The Neumann gap of a polyomino of 20 squares

· · · A B · · ·
· · C D E · · ·
F G H I J K · ·
L M N O · P Q R
· · · S · T · ·

With ∂ψ/∂n = 0 on the boundary of these 20 unit squares, the continuum −∇² has λ₁ = 0. Bound λ₂. Refine the bounds with high-order elements.

Bounds are rounded outwards (lower ones down, upper ones up). Widths come from the printed bounds.

Let m be the mean of ψ on a square. Over adjacent pairs, Σ(m − m′)² ≤ ∫|∇ψ|², and the variance within the squares is at most ∫|∇ψ|²/π². Adding the variances between and within them gives 1/λ₂ ≤ 1/a + 1/π², where a is the gap of the squares' graph Laplacian.

Dropping BE, CH, EJ, LM, MN and NO leaves a tree. Join every pair of squares by its path. By Cauchy–Schwarz, 20/a is at most the largest total length of the paths through one link.

link | smaller side | sizes | each side's summed distances to it | total length
IJ | JKPQRT | 6, 14 | 13, 28 | 6×14 + 14×13 + 6×28 = 434
JK | KPQRT | 5, 15 | 8, 42 | 5×15 + 15×8 + 5×42 = 405
HI | FGHLMN | 6, 14 | 9, 32 | 6×14 + 14×9 + 6×32 = 402
KP | PQRT | 4, 16 | 4, 57 | 4×16 + 16×4 + 4×57 = 356
DI | ABCDE | 5, 15 | 5, 37 | 5×15 + 15×5 + 5×37 = 335
GH | FGLM | 4, 16 | 4, 47 | 4×16 + 16×4 + 4×47 = 316
PQ | QR | 2, 18 | 1, 74 | 2×18 + 18×1 + 2×74 = 202
FG | FL | 2, 18 | 1, 64 | 2×18 + 18×1 + 2×64 = 182
AD | AB | 2, 18 | 1, 54 | 2×18 + 18×1 + 2×54 = 162
IO | OS | 2, 18 | 1, 44 | 2×18 + 18×1 + 2×44 = 142
QR | R | 1, 19 | 0, 92 | 19 + 92 = 111
FL | L | 1, 19 | 0, 82 | 19 + 82 = 101
PT | T | 1, 19 | 0, 76 | 19 + 76 = 95
AB | B | 1, 19 | 0, 72 | 19 + 72 = 91
GM | M | 1, 19 | 0, 66 | 19 + 66 = 85
OS | S | 1, 19 | 0, 62 | 19 + 62 = 81
CD | C | 1, 19 | 0, 56 | 19 + 56 = 75
DE | E | 1, 19 | 0, 56 | 19 + 56 = 75
HN | N | 1, 19 | 0, 54 | 19 + 54 = 73

So a ≥ 10/217 and λ₂ ≥ 0.0458. The full Laplacian has the diagonal (2, 2, 2, 4, 3, 2, 3, 4, 4, 3, 2, 2, 3, 3, 3, 3, 2, 1, 1, 1). With 0.0935 taken off it, the pivots are 1.91, 1.38, 1.91, 2.66, 1.47, 1.91, 2.38, 2.81, 2.75, 1.46, 1.22, 1.24, 1.09, 0.708, −1.49, 2.65, 1.53, 0.253, 1.24, 0.00019. Only O's is negative, so a > 0.0935 and λ₂ ≥ 0.0926. From above, try a bilinear ψ with these corner values:

  ·   ·   ·  −2  −2  −2   ·   ·   ·
  ·   ·  −6  −4  −2  −1   ·   ·   ·
−13 −12  −8  −5  −1   5  11   ·   ·
−13 −12 −10  −7  −2  10  16  22  24
−13 −12 −10  −8  −7  19  19  22  24
  ·   ·   ·  −8  −8  20  20   ·   ·

Summed from A to T, ∫|∇ψ|² = (16 + 4 + 52 + 58 + 172 + 6 + 64 + 78 + 136 + 546 + 366 + 6 + 24 + 40 + 124 + 306 + 144 + 24 + 4 + 6)/6 = 1088/3, ∫ψ² = (232 + 112 + 1216 + 352 + 82 + 5628 + 4000 + 2064 + 574 + 588 + 4152 + 5628 + 4368 + 2776 + 1354 + 9360 + 14112 + 19056 + 2164 + 13692)/36 = 45755/18 and ∫ψ = −5/4. Without its mean, ψ gives λ₂ ≤ 0.143. On triangles of diameter h, Crouzeix–Raviart elements with Liu's correction, and conforming linear ones, give these lower and upper bounds:

h | edges | lower | upper | width/upper | time
1 | 135 | 0.107 | 0.146 | 27% | 10 ms
1/2 | 510 | 0.117 | 0.133 | 12% | 20 ms
1/4 | 1980 | 0.1212 | 0.1273 | 4.8% | 40 ms
1/8 | 7800 | 0.1230 | 0.1254 | 1.9% | 0.3 s (also bounding λ₃ to λ₆)

The finest mesh also proves λ₃ ≥ ρ = 0.352. For a normalized trial state u of energy Λ < ρ and a field σ with div σ = −Λu and σ·n = 0 on the walls, let η² = ∫|σ − ∇u|². Lehmann–Goerisch gives 1/λ₂ ≤ 1/Λ + ρη²/(Λ²(ρ − Λ)).

degree | triangles | η² | lower | upper Λ | width/upper | time
2 | 80 | 0.0048 | 0.1204 | 0.1276 | 5.6% | 20 ms
3 | 272, graded | 5.902×10⁻⁵ | 0.124115 | 0.12420712 | 0.074% | 30 ms
4 | 464, graded | 1.63×10⁻⁶ | 0.1241632 | 0.1241658 | 0.0021% | 90 ms